Delsarte–Yudin bounds for 96 particles on the sphere S² with the long-range repulsion −r

N = 96 classical particles lie on the unit sphere in ℝ³, and r is the chord between two. The energy E sums −r over all 4560 pairs, and E₀ is its minimum.

Bounds are rounded outwards (lower ones down, upper ones up). Gaps come from the printed bounds, and shares of the gap are rounded so that they add up.

With t = x·y = 1 − r²/2, a pair has f(t) = −(2 − 2t)^(1/2). The zonal polynomials of S² are P₁ = t, P₂ = (3t² − 1)/2, P₃ = (5t³ − 3t)/2, P₄ = (35t⁴ − 30t² + 3)/8, P₅ = (63t⁵ − 70t³ + 15t)/8, P₆ = (231t⁶ − 315t⁴ + 105t² − 5)/16, P₇ = (429t⁷ − 693t⁵ + 315t³ − 35t)/16, … By the addition theorem, each structure factor S_k = 1 + (1/48) Σ_pairs P_k(t) is a sum of squares. For h = Σ c_k P_k,
E = 4608 c₀ − 48 h(1) + Σ_pairs (f − h) + 48 Σ_(k≥1) c_k S_k,
so E₀ ≥ 4608 c₀ − 48 h(1) if h ≤ f and c₁, c₂, … ≥ 0.

Where should h touch f? The uniform moments are ⟨t^j⟩ = 0, 1/3, 0, 1/5, 0, 1/7, 0, 1/9, 0, … If S₁ to S_m vanished, a particle's 95 partners would have Σ t^j = 96⟨t^j⟩ − 1 = −1, 31, −1, 91/5, −1, 89/7, −1, 29/3, −1, … up to j = m. Rule m, the Gauss or Radau quadrature for these sums, puts w partners at each root t of a polynomial. As f's derivatives are nonnegative, its Hermite interpolant there is an h ≤ f. Each has c_k ≥ 0, and proves E₀ ≥ 48 Σ w f. The last column is the rule's own 1 + Σ w P_(m+1)(t), which no real configuration can make negative. The table skips some m, and its entries are calculated from the unrounded t and w.
m | polynomial | t (w) | f(t) | lower bound | S_(m+1)
1 | 95t + 1 | −0.011 (95) | −1.422 | −6483 | −46
2 | (t + 1)(47t − 15) | −1 (23.74), 0.319 (71.26) | −2.000, −1.167 | −6271 | −51
3 | 46t² + t − 15 | −0.582 (47.47), 0.560 (47.53) | −1.779, −0.9378 | −6192.7 | −35
4 | (t + 1)(75t² − 28t − 15) | −1 (10.55), −0.298 (48.64), 0.671 (35.81) | −2.000, −1.611, −0.8108 | −6168.1 | −38
6 | (t + 1)(245t³ − 95t² − 105t + 19) | −1 (5.93), −0.581 (31.18), 0.167 (36.82), 0.802 (21.07) | −2.000, −1.778, −1.291, −0.6298 | −6148.72 | −30
7 | 700t⁴ + 35t³ − 585t² − 15t + 57 | −0.863 (16.48), −0.349 (30.9), 0.323 (30.92), 0.839 (16.71) | −1.930, −1.642, −1.164, −0.5678 | −6145.01 | −25
12 | degree 7 | −1 (1.92), −0.857 (11.24), −0.548 (17.91), −0.135 (21.03), 0.299 (20.01), 0.671 (15.13), 0.912 (7.76) | −2.000, −1.927, −1.760, −1.507, −1.184, −0.8109, −0.4199 | −6140.401 | −18
16 | degree 9 | −1 (1.11), −0.916 (6.65), …, 0.499 (13.72), 0.752 (10.37), 0.924 (6.05) | −2.000, −1.958, …, −1.001, −0.7043, −0.3892 | −6140.0872 | −5.3
17 | degree 9 | −0.973 (3.32), −0.860 (7.5), …, 0.509 (13.22), 0.755 (10.14), 0.925 (6) | −1.986, −1.929, …, −0.9906, −0.7002, −0.3885 | −6140.0831 | 5.2
At m = 18, the rule has a root outside (−1, 1). Rule 17 has S₁₉ = 19, S₂₀ = −4.9, S₂₁ = −6.7, S₂₂ = 2.4, S₂₃ = −1.8.

For an explicit h of degree 6, round the nodes to −1, −0.6, −0.6, 0.2, 0.2, 0.8, 0.8 (doubled where h is tangent). Calculated unrounded and shown to 5 decimals, f's divided differences are
order 0: −2, −1.78885, −1.78885, −1.26491, −1.26491, −0.63246, −0.63246
order 1: 0.52786, 0.55902, 0.65493, 0.79057, 1.05409, 1.58114
order 2: 0.07788, 0.11989, 0.16955, 0.43921, 0.87841
order 3: 0.03501, 0.06208, 0.19261, 0.73201
order 4: 0.02256, 0.09324, 0.38528
order 5: 0.03927, 0.2086
order 6: 0.09408
h = −2 + 0.52786(t + 1) + 0.07788(t + 1)(t + 0.6) + 0.03501(t + 1)(t + 0.6)² + 0.02256(t + 1)(t + 0.6)²(t − 0.2) + 0.03927(t + 1)(t + 0.6)²(t − 0.2)² + 0.09408(t + 1)(t + 0.6)²(t − 0.2)²(t − 0.8)
= −1.41495 + 0.71246t + 0.17882t² + 0.03765t³ + 0.02551t⁴ + 0.13334t⁵ + 0.09408t⁶
= −1.3368 + 0.7922 P₁ + 0.17858 P₂ + 0.07432 P₃ + 0.03515 P₄ + 0.01693 P₅ + 0.00652 P₆.
Here f − h = (t + 1)(t + 0.6)²(t − 0.2)²(t − 0.8)² f⁽⁷⁾(ξ)/5040 ≥ 0, h(1) = −0.2331 and E₀ ≥ −6148.8.

Rule 17 violates S₂₀ ≥ 0. Linear programs go further, with h ≤ f proved in interval arithmetic.
degree | k > 17 held at S_k ≈ 0 | nearest shells t (w) with w ≥ 0.01, uncertified | lower bound | next S_k ≤ −0.002 (k ≤ 44) | seconds
20 | 20 | 0.51 (13.18), 0.755 (10.13), 0.925 (6) | −6140.0829 | S₂₁ = −11 | 0.06
21 | 20, 21 | 0.513 (12.98), 0.756 (10.08), 0.925 (5.99) | −6140.0823 | S₂₂ = −10 | 0.06
22 | 20, 21, 22 | 0.518 (12.58), 0.756 (10), 0.925 (5.98) | −6140.0816 | S₂₃ = −12 | 0.07
23 | 20, 21, 22, 23 | 0.529 (11.44), 0.758 (9.86), 0.925 (5.97) | −6140.0806 | S₂₄ = −11 | 0.07
44 | 20, 21, 22, 23, 24, 25, 26, 27, 28, 29, 30, 33, 34, 35, 39, 40, 41, 42, 43 | 0.713 (5.4), 0.781 (5.57), 0.925 (5.86) | −6140.0757 | – | 0.1

The best of 1000 numerical descents has, numerically, the point group D3, 16 kinds of site and the Delaunay coordinations 5 (×18), 6 (×72), 7 (×6), with t from −1 to 0.936. Its verified energy gives −6140.0757 ≤ E₀ ≤ −6140.0533. Random positions average −6080.00, so the correlation energy (the amount that the upper bound saves) is 60.05. Relative to the correlation energy, the gap is 571% at degree 1, 218% at 2, 88% at 3, 47% at 4, 14% at 6, 8.3% at 7, 0.58% at 12, 0.056% at 16, 0.050% at 17, 0.049% at 20, 0.048% at 21, 0.047% at 22, 0.045% at 23 and 0.037% at 44.

Of the remaining gap of 0.0224, Σ (f − h) supplies 31.5% (all shares are uncertified, and from unrounded values). Here the trial's pairs are assigned to the relaxed optimum's nearest shell in t, for the first 7 of 19:
r | partners, relaxed | partners, trial | share of gap
0.386 | 5.86 | 6.13 | 30.3%
0.662 | 5.57 | 5 | 0.6%
0.758 | 5.40 | 6.13 | 0.4%
0.985 | 10.0 | 9.69 | 0.2%
1.100 | 4.63 | 4.69 | under 0.1%
1.237 | 2.60 | 4.06 | under 0.1%
1.285 | 10.2 | 8.88 | under 0.1%
The S_k supply 68.5%, with 29.0% from those that the next table leaves out. Forbidding P_k at degree 44 adds the last column to the relative gap. A 0 means zero within the solvers' tolerance.
k | c_k | relaxed S_k | trial S_k | share of gap | loss
1 | 0.799 | 0 | 0 | 0% | 3500%
2 | 0.188 | 0 | 2.9×10⁻⁸ | under 0.1% | 461%
14 | 0.000573 | 0 | 0.11 | 13.8% | 0.22%
15 | 0.000281 | 0 | 0.053 | 3.2% | 0.10%
16 | 0.000113 | 0 | 0.50 | 12.2% | 0.025%
17 | 2.98×10⁻⁵ | 0 | 1.2 | 7.6% | 0.0021%
18 | 0 | 13 | 11 | 0% | 0
19 | 0 | 2.3 | 0.64 | 0% | 0
20 | 1.31×10⁻⁵ | 0 | 0.94 | 2.7% | 0.0054%

No slack term can exceed the gap, so a ground state has every r ≥ 0.15 (by interval bounds on the last f − h; the trial's least is 0.358) and S₁ ≤ 0.0224/(48c₁) ≤ 0.00059, or |Σx| ≤ 0.24.